A trapped particle with a non-parabolic dispersion

(a) A particle in three dimensions has the energy K + 9r², with ħ = 1 and K = 81p⁸, where p is the size of its momentum. Enclose its lowest level, written 9E₀.
(b) Enclose its lowest level with angular momentum ℓ = 1, written 9E₀. The rest is as in (a).
(c) Enclose its lowest level with angular momentum ℓ = 2, written 9E₀. The rest is as in (a).

Bounds are rounded outwards (lower ones down, upper ones up). Gaps and percentages come from the rounded numbers as printed.

(a) In momentum space the trap acts as the kinetic energy and K as the potential. Renaming p as r and dividing by 9 gives H = −∇² + V. Here V = 9r⁸. The ground state has no node, so work among radial states. Here ∇²ψ = ψ″ + 2ψ′/r, with weight r².

For real W(r), integrating ‖ψ′ + Wψ‖² by parts gives H = A†A + U, with A = d/dr + W and U = V + div W − W², where div W = W′ + 2W/r (it is enough to treat ψ that vanish near r = 0). As A†A ≥ 0, E₀ ≥ inf U, and a number lies under U if the difference can be written with no negative term.

With W = ar, U = 9r⁸ − a²r² + 3a, and inf U is largest near a = 2.61. For W = 3r,
  div W = 9 and W² = 9r²
  U = 9r⁸ − 9r² + 9
  U − 71/15 = 9r⁸ − 9r² + 64/15 = 9(r⁴ − 3/8)² + (27/4)(r² − 2/3)² + 1/960 ≥ 0
so E₀ ≥ 71/15 > 4.73.

Upper bound. The mean energy of any trial state is at least E₀. The state ψ = e^(−ar²/2) has ⟨rⁿ⁺²⟩/⟨rⁿ⟩ = (n + 3)/(2a), and kinetic energy 3a/2. So ⟨H⟩ = 3a/2 + 8505/(16a⁴), which has a minimum near a = 4.27, and a = 4 gives E₀ ≤ 6 + 8505/4096 = 33081/4096 < 8.08.

A more flexible state does better. Take ψ = (1 + 2r²)φ with φ = e^(−3r²), so that ψ′/φ = −12r³ − 2r. Averaging over the normalized φ², ⟨rⁿ⁺²⟩/⟨rⁿ⟩ = (n + 3)/12, so ⟨r²⟩ = 1/4, ⟨r⁴⟩ = 5/48, ⟨r⁶⟩ = 35/576, ⟨r⁸⟩ = 35/768, ⟨r¹⁰⟩ = 385/9216 and ⟨r¹²⟩ = 5005/110592. Then
  norm = ⟨4r⁴ + 4r² + 1⟩ = 5/12 + 1 + 1 = 29/12
  kinetic = ⟨144r⁶ + 48r⁴ + 4r²⟩ = 35/4 + 5 + 1 = 59/4
  potential = ⟨36r¹² + 36r¹⁰ + 9r⁸⟩ = 5005/3072 + 385/256 + 105/256 = 10885/3072
and E₀ ≤ (59/4 + 10885/3072)/(29/12) = 56197/7424 < 7.57.

So 4.73 ≤ E₀ ≤ 7.57, a gap of 38% of the zero-point energy. Numerically (uncertified) E₀ ≈ 7.380. On the same scale the lower bound misses it by 36%, and the upper bounds 8.08 and 7.57 by 9.5% and 2.6%.

(b) Here V = 9r⁸. Writing ψ = rYf(r), with Y a spherical harmonic, makes f a radial function in 5 dimensions, with ∇²f = f″ + 4f′/r and weight r⁴.

For real W(r), integrating ‖f′ + Wf‖² by parts gives H = A†A + U, with A = d/dr + W and U = V + div W − W², where div W = W′ + 4W/r (it is enough to treat f that vanish near r = 0).

With W = ar, U = 9r⁸ − a²r² + 5a, and inf U is largest near a = 3.55. For W = 4r,
  div W = 20 and W² = 16r²
  U = 9r⁸ − 16r² + 20
  U − 54/5 = 9r⁸ − 16r² + 46/5 = 9(r⁴ − 3/5)² + (54/5)(r² − 20/27)² + 23/675 ≥ 0
so E₀ ≥ 54/5 = 10.8.

Upper bound. The state f = e^(−ar²/2) has ⟨rⁿ⁺²⟩/⟨rⁿ⟩ = (n + 5)/(2a), and kinetic energy 5a/2. So ⟨H⟩ = 5a/2 + 31185/(16a⁴), which has a minimum near a = 5.00, and a = 5 gives E₀ ≤ 25/2 + 6237/2000 = 31237/2000 < 15.62.

A more flexible state does better. Take f = (1 + 5r²)φ with φ = e^(−15r²/4), so that f′/φ = 5r/2 − 75r³/2. Averaging over the normalized φ², ⟨rⁿ⁺²⟩/⟨rⁿ⟩ = (n + 5)/15, so ⟨r²⟩ = 1/3, ⟨r⁴⟩ = 7/45, ⟨r⁶⟩ = 7/75, ⟨r⁸⟩ = 77/1125, ⟨r¹⁰⟩ = 1001/16875 and ⟨r¹²⟩ = 1001/16875. Then
  norm = ⟨25r⁴ + 10r² + 1⟩ = 35/9 + 10/3 + 1 = 74/9
  kinetic = ⟨5625r⁶/4 − 375r⁴/2 + 25r²/4⟩ = 525/4 − 175/6 + 25/12 = 625/6
  potential = ⟨225r¹² + 90r¹⁰ + 9r⁸⟩ = 1001/75 + 2002/375 + 77/125 = 7238/375
and E₀ ≤ (625/6 + 7238/375)/(74/9) < 15.02.

So 10.80 ≤ E₀ ≤ 15.02, a gap of 29% of the height above the bottom of the well. Numerically (uncertified) E₀ ≈ 14.680. On the same scale the lower bound misses it by 26%, and the upper bounds 15.62 and 15.02 by 6.4% and 2.3%.

(c) Here V = 9r⁸. Writing ψ = r²Yf(r), with Y a spherical harmonic, makes f a radial function in 7 dimensions, with ∇²f = f″ + 6f′/r and weight r⁶.

For real W(r), integrating ‖f′ + Wf‖² by parts gives H = A†A + U, with A = d/dr + W and U = V + div W − W², where div W = W′ + 6W/r (it is enough to treat f that vanish near r = 0).

With W = ar, U = 9r⁸ − a²r² + 7a, and inf U is largest near a = 4.34. For W = 4r,
  div W = 28 and W² = 16r²
  U = 9r⁸ − 16r² + 28
  U − 94/5 = 9r⁸ − 16r² + 46/5 = 9(r⁴ − 3/5)² + (54/5)(r² − 20/27)² + 23/675 ≥ 0
so E₀ ≥ 94/5 = 18.8.

Upper bound. The state f = e^(−ar²/2) has ⟨rⁿ⁺²⟩/⟨rⁿ⟩ = (n + 7)/(2a), and kinetic energy 7a/2. So ⟨H⟩ = 7a/2 + 81081/(16a⁴), which has a minimum near a = 5.66, and a = 6 gives E₀ ≤ 21 + 1001/256 = 6377/256 < 24.92.

A more flexible state does better. Take f = (1 + 6r²)φ with φ = e^(−15r²/4), so that f′/φ = 9r/2 − 45r³. Averaging over the normalized φ², ⟨rⁿ⁺²⟩/⟨rⁿ⟩ = (n + 7)/15, so ⟨r²⟩ = 7/15, ⟨r⁴⟩ = 7/25, ⟨r⁶⟩ = 77/375, ⟨r⁸⟩ = 1001/5625, ⟨r¹⁰⟩ = 1001/5625 and ⟨r¹²⟩ = 17017/84375. Then
  norm = ⟨36r⁴ + 12r² + 1⟩ = 252/25 + 28/5 + 1 = 417/25
  kinetic = ⟨2025r⁶ − 405r⁴ + 81r²/4⟩ = 2079/5 − 567/5 + 189/20 = 6237/20
  potential = ⟨324r¹² + 108r¹⁰ + 9r⁸⟩ = 204204/3125 + 12012/625 + 1001/625 = 269269/3125
and E₀ ≤ (6237/20 + 269269/3125)/(417/25) < 23.87.

So 18.80 ≤ E₀ ≤ 23.87, a gap of 22% of the height above the bottom of the well. Numerically (uncertified) E₀ ≈ 23.535. On the same scale the lower bound misses it by 20%, and the upper bounds 24.92 and 23.87 by 5.9% and 1.4%.